Contact forces on a line: energy bounds for AAAABBB with masses 3 : 1

Particles on a continuous line, at zero total momentum, have H = Σpᵢ²/2mᵢ − Σgᵢⱼ δ(xᵢ − xⱼ), with ħ = 1, masses m_A = 3 and m_B = 1, and couplings g_AA = 1, g_AB = 1 and g_BB = 1. Like particles are bosons. Bound the bottom E of the spectrum of AAAABBB, and test its stability.

Bounds given as decimals are rounded outwards (lower ones down, upper ones up), and decimal values of ε down. Percentages come from the printed numbers.

Pairs. If the kinetic energy is shared out as Σaᵢⱼpᵢⱼ², with pᵢⱼ conjugate to xᵢ − xⱼ, each attractive pair contributes at least −g²/4a. With μ the reduced mass, the naive a = 1/(12μ) drops the pairs' overall motion, and Hall and Post's a = (mᵢ + mⱼ)/(2μΣm) does not. Their optimized version also mixes spectators' momenta into each pᵢⱼ (particles are numbered alphabetically). Percentages are gaps to the best upper bound, relative to its size.
The attractive pairs AA, AB and BB get a = (1/18, 1/9, 1/6) and E ≥ 6 × (−9/2) + 12 × (−9/4) + 3 × (−3/2) = −117/2 (130%), or a = (2/15, 8/45, 2/15) and E ≥ 6 × (−15/8) + 12 × (−45/32) + 3 × (−15/8) = −135/4 (32%). With p₁₂ = (p₁ − p₂)/2, p₁₅ = (p₁ − p₅)/2 + (9/40)(p₂ + p₃ + p₄) + (17/80)(p₆ + p₇) and p₅₆ = (p₅ − p₆)/2, the shares can be a = (0.12789, 0.17087, 0.20402), rounded down, and E ≥ −32.97 (29%).

Orderings. Cut space into the orderings of the particles, and split each contact's g into shares y and y′ for the two orderings that meet there. In one ordering, give the particles numbers u that step up by y from left to right. Completing the squares |∂ᵢΨ + 2mᵢuᵢΨ|², with Σmu shifted to 0, absorbs those shares and leaves the energy ε = −2[Σmu² − (Σmu)²/Σm], so E ≥ min ε. One choice is y = g/2. Another is Barta's, 2mᵢuᵢ = −∂ᵢ ln ψ for ψ = exp(−Σκᵢⱼ|xᵢ − xⱼ|) with κ = μg, and then ε is ψ's local energy. Mirror images are counted together.
Here κ = 3/2 (AA), 3/4 (AB) and 1/2 (BB).
ordering | ε for y = g/2 | 2mu from ψ | its ε
AAAABBB | −116/5 | −27/4, −15/4, −3/4, 9/4, 2, 3, 4 | −203/8
AAABABB | −77/3 | −27/4, −15/4, −3/4, 1/2, 15/4, 3, 4 | −25
AAABBAB | −448/15 | −27/4, −15/4, −3/4, 1/2, 3/2, 21/4, 4 | −191/8
AAABBBA | −179/5 | −27/4, −15/4, −3/4, 1/2, 3/2, 5/2, 27/4 | −22
AABAABB | −388/15 | −27/4, −15/4, −1, 3/4, 15/4, 3, 4 | −203/8
AABABAB | −149/5 | −27/4, −15/4, −1, 3/4, 3/2, 21/4, 4 | −97/4
AABABBA | −532/15 | −27/4, −15/4, −1, 3/4, 3/2, 5/2, 27/4 | −179/8
AABBAAB | −472/15 | −27/4, −15/4, −1, 0, 9/4, 21/4, 4 | −191/8
AABBABA | −553/15 | −27/4, −15/4, −1, 0, 9/4, 5/2, 27/4 | −22
AABBBAA | −40 | −27/4, −15/4, −1, 0, 1, 15/4, 27/4 | −167/8
ABAAABB | −119/5 | −27/4, −5/2, −9/4, 3/4, 15/4, 3, 4 | −53/2
ABAABAB | −412/15 | −27/4, −5/2, −9/4, 3/4, 3/2, 21/4, 4 | −203/8
ABAABBA | −493/15 | −27/4, −5/2, −9/4, 3/4, 3/2, 5/2, 27/4 | −47/2
ABABAAB | −433/15 | −27/4, −5/2, −9/4, 0, 9/4, 21/4, 4 | −25
ABABABA | −34 | −27/4, −5/2, −9/4, 0, 9/4, 5/2, 27/4 | −185/8
ABBAAAB | −28 | −27/4, −5/2, −3/2, −3/4, 9/4, 21/4, 4 | −203/8
BAAAABB | −292/15 | −4, −21/4, −9/4, 3/4, 15/4, 3, 4 | −227/8
BAAABAB | −343/15 | −4, −21/4, −9/4, 3/4, 3/2, 21/4, 4 | −109/4
BAABAAB | −24 | −4, −21/4, −9/4, 0, 9/4, 21/4, 4 | −215/8
Halving is limited by AABBBAA, where u = (0, 1/2, 1, 3/2, 2, 5/2, 3) and E ≥ −2[215/4 − (45/2)²/15] = −40 (57%). Barta's choice is limited by BAAAABB, and gives E ≥ −227/8 (11%).

Best shares. Maximizing min ε, with y + y′ ≥ g at each contact, is a convex problem, whose solution is rounded here. The last column compares its multipliers with the orderings' probabilities in the best one-term trial state shown below, each rounded so that they add up to 1.
ordering | y | ε | probability
AAAABBB | 0.5, 0.5, 0.5, 0.632, 0.5, 0.5 | −25.51 | 0.079 / 0.079
AAABABB | 0.5, 0.5, 0.45, 0.368, 0.799, 0.5 | −25.51 | 0.065 / 0.066
AAABBAB | 0.5, 0.5, 0.438, 0.5, 0.201, 0.964 | −25.51 | 0.046 / 0.050
AAABBBA | 0.5, 0.5, 0.425, 0.5, 0.5, 0.036 | −25.50 | 0.023 / 0.030
AABAABB | 0.5, 0.264, 0.55, 0.5, 0.795, 0.5 | −25.51 | 0.065 / 0.065
AABABAB | 0.5, 0.254, 0.562, 0.614, 0.205, 0.96 | −25.54 | 0.046 / 0.049
AABABBA | 0.5, 0.242, 0.575, 0.598, 0.5, 0.04 | −25.51 | 0.023 / 0.029
AABBAAB | 0.5, 0.248, 0.5, 0.386, 0.5, 0.957 | −25.51 | 0.042 / 0.046
AABBABA | 0.5, 0.237, 0.5, 0.402, 0.771, 0.043 | −25.52 | 0.022 / 0.027
AABBBAA | 0.5, 0.229, 0.5, 0.5, 0.229, 0.5 | −25.51 | 0.009 / 0.012
ABAAABB | 0.076, 0.736, 0.5, 0.5, 0.788, 0.5 | −25.51 | 0.077 / 0.073
ABAABAB | 0.066, 0.746, 0.5, 0.606, 0.212, 0.953 | −25.50 | 0.054 / 0.056
ABAABBA | 0.056, 0.758, 0.5, 0.59, 0.5, 0.047 | −25.51 | 0.028 / 0.033
ABABAAB | 0.061, 0.752, 0.423, 0.394, 0.5, 0.95 | −25.51 | 0.050 / 0.052
ABABABA | 0.05, 0.763, 0.41, 0.41, 0.763, 0.05 | −25.47 | 0.013 / 0.015
ABBAAAB | 0.058, 0.5, 0.577, 0.5, 0.5, 0.944 | −25.52 | 0.054 / 0.056
BAAAABB | 0.924, 0.5, 0.5, 0.5, 0.777, 0.5 | −25.52 | 0.149 / 0.124
BAAABAB | 0.934, 0.5, 0.5, 0.593, 0.223, 0.942 | −25.51 | 0.106 / 0.094
BAABAAB | 0.939, 0.5, 0.407, 0.407, 0.5, 0.939 | −25.50 | 0.049 / 0.044
So E ≥ −25.54, and with six decimals in y, E ≥ −25.507 (0.14%, 0.2 s).

Upper bounds. The state exp(−Σ c × gap between neighbours) is continuous if each rate c depends only on the two groups that the gap separates, and an ordering then has weight Π1/c, as does its mirror image.
Barta's ψ has c = 27/4 (A|AAABBB), 4 (B|AAAABB), 21/2 (AA|AABBB), 37/4 (AB|AAABB), 7 (BB|AAAAB), 45/4 (AAA|ABBB), 23/2 (AAB|AABB), 43/4 (ABB|AAAB) and 9 (BBB|AAAA), and the weighted mean of its ε gives E ≤ −25.39. A sum of six such terms gives −25.472 (6.9 s).

Result. The same method bounds the fragments, whose energies are the break-up thresholds. For the whole cluster, −25.507 ≤ E ≤ −25.472. The thresholds obey E(AAAABB) ≥ −17.751, E(AAABBB) ≥ −14.635, E(AAAAB) + E(BB) ≥ −12.082 and E(AAABB) + E(AB) ≥ −9.712, and the rest are no lower than the last, so AAAABBB is stable by at least 7.7.